Randomly cut springs in a harmonic three-leg ladder: the zero-point energy

Atoms of mass 1 (A) and 4 (B) on the infinite three-leg ladder (A sites on the middle leg, B sites on the outer two) have one displacement x each. An A site (1/3 of all) has 2 middle bonds and 2 rung bonds, and a B site has 2 outer bonds and 1 rung bond. A bond costs ½K(x_i − x_j)², with K = 1 (middle), 2 (outer) and 1 (rung), and each site has a tether ½x². Independently, with probability 1/2, each rung bond is removed.
Bound the quantum ground-state energy per atom, e, with ħ = 1.

Bounds and ranges, including those in percent, are rounded outwards (lower ends down, upper ends up). Gaps and other percentages come from the printed bounds.

Let ξ = 1 or 0 be the factor on a rung bond's stiffness, so that ξ_k = ⟨ξᵏ⟩ = 1/2 for every k ≥ 1. With D the force-constant matrix in mass-weighted coordinates, e = ½ tr √D per atom. This is 0.757802 to 0.757803 if every ξ = 1, and 0.634116 to 0.634117 if every ξ = 0. It is jointly concave in the ξ's and, as a trace norm, jointly convex in their square roots. By Jensen's inequality, the uniform crystal with ξ = 1/2 gives e ≤ 0.7014, and that with ξ = 1/4 = ⟨√ξ⟩² gives e ≥ 0.6695. Raising one ξ lowers D^(−1/2), and with it the slope of e in any other, so e is also concave in the probability. Two pure domains thus give e ≥ 1/2 × 0.757802 + 1/2 × 0.634116 ≥ 0.6959.

At most μ₀ = 1 mode per atom can have ω > 0. The moments μ_k = tr Dᵏ per atom are sums over closed walks on the springs. Staying on one has the weight K(1/m_i + 1/m_j), and stepping to another at the same atom ±K/m (a tether is a spring with one end fixed). Using one rung bond j times brings a factor ξ_j:
μ₁ = 11/6 + (5/6)ξ₁ = 9/4
μ₂ = 121/24 + (53/12)ξ₁ + (25/24)ξ₂ + (2/3)ξ₁² = 127/16
μ₃ = 1685/96 + (737/32)ξ₁ + (265/32)ξ₂ + 6ξ₁² + (125/96)ξ₃ + (5/2)ξ₁ξ₂ = 2303/64
μ₄ = 26881/384 + (11765/96)ξ₁ + (3393/64)ξ₂ + (379/8)ξ₁² + (1325/96)ξ₃ + (173/6)ξ₁ξ₂ + (625/384)ξ₄ + (25/6)ξ₁ξ₃ + (11/4)ξ₂² = 143065/768

Now 2e sums ω over the modes, and μ_k sums ω²ᵏ. By Hölder's inequality, e ≤ ½√(μ₀μ₁) ≤ 0.7500 and e ≥ ½√(μ₁³/μ₂) ≥ 0.5989. Polynomials that are nonnegative for ω ≥ 0 and have no odd power beyond ω, summed over the modes, do better:
(ω − 1)²(ω − 2.5)²(ω² + 7ω + 14.75) = ω⁶ − 17ω⁴ + 138.1875ω² − 214.375ω + 92.1875 ≥ 0, so 428.75e ≤ 92.1875μ₀ + 138.1875μ₁ − 17μ₂ + μ₃, or e ≤ 0.7095.
ω(ω − 1.5)²(ω − 2.5)²(316ω³ + 2528ω² + 7201ω + 7680) = 316ω⁸ − 5597ω⁶ + 36387.25ω⁴ − 129135.9375ω² + 108000ω ≥ 0, so 216000e ≥ 129135.9375μ₁ − 36387.25μ₂ + 5597μ₃ − 316μ₄, or e ≥ 0.6679.

Such polynomials with n double roots need the moments up to μ_2n, and the best roots are Gauss nodes. The moments are exact, from an expansion in the fluctuations of ξ with the listed number of terms.
n | μ_2n/μ_(2n−1) | terms | e ≥ | e ≤ | gap/upper bound | seconds from n − 1 to n
2 | 5.18 | 60 | 0.671 | 0.707 | 5.1% | 0.003
3 | 5.77 | 186 | 0.6866 | 0.6999 | 1.9% | 0.004
4 | 6.01 | 516 | 0.6936 | 0.6984 | 0.69% | 0.006
5 | 6.14 | 1314 | 0.69609 | 0.69799 | 0.27% | 0.01
6 | 6.22 | 3206 | 0.69710 | 0.69787 | 0.11% | 0.02
8 | 6.34 | 17542 | 0.697691 | 0.697818 | 0.018% | 0.1
10 | 6.42 | 89570 | 0.697790 | 0.697812 | 0.0032% | 0.7
11 | 6.46 | 199092 | 0.697801 | 0.697812 | 0.0016% | 2
In all, 0.697801 ≤ e ≤ 0.697812.

The random mixture lies 0.264% to 0.267% above two pure domains. At other probabilities, with n = 13:
probability | μ₁ | μ₂ | e ≥ | e ≤ | excess over domains
0.1 | 31/12 | 10.494 | 0.746069 | 0.746072 | 0.085% to 0.086%
0.25 | 59/24 | 913/96 | 0.728228 | 0.728230 | 0.185% to 0.186%
0.75 | 49/24 | 619/96 | 0.666470 | 0.666473 | 0.215% to 0.216%
0.9 | 23/12 | 6713/1200 | 0.647186 | 0.647189 | 0.108% to 0.109%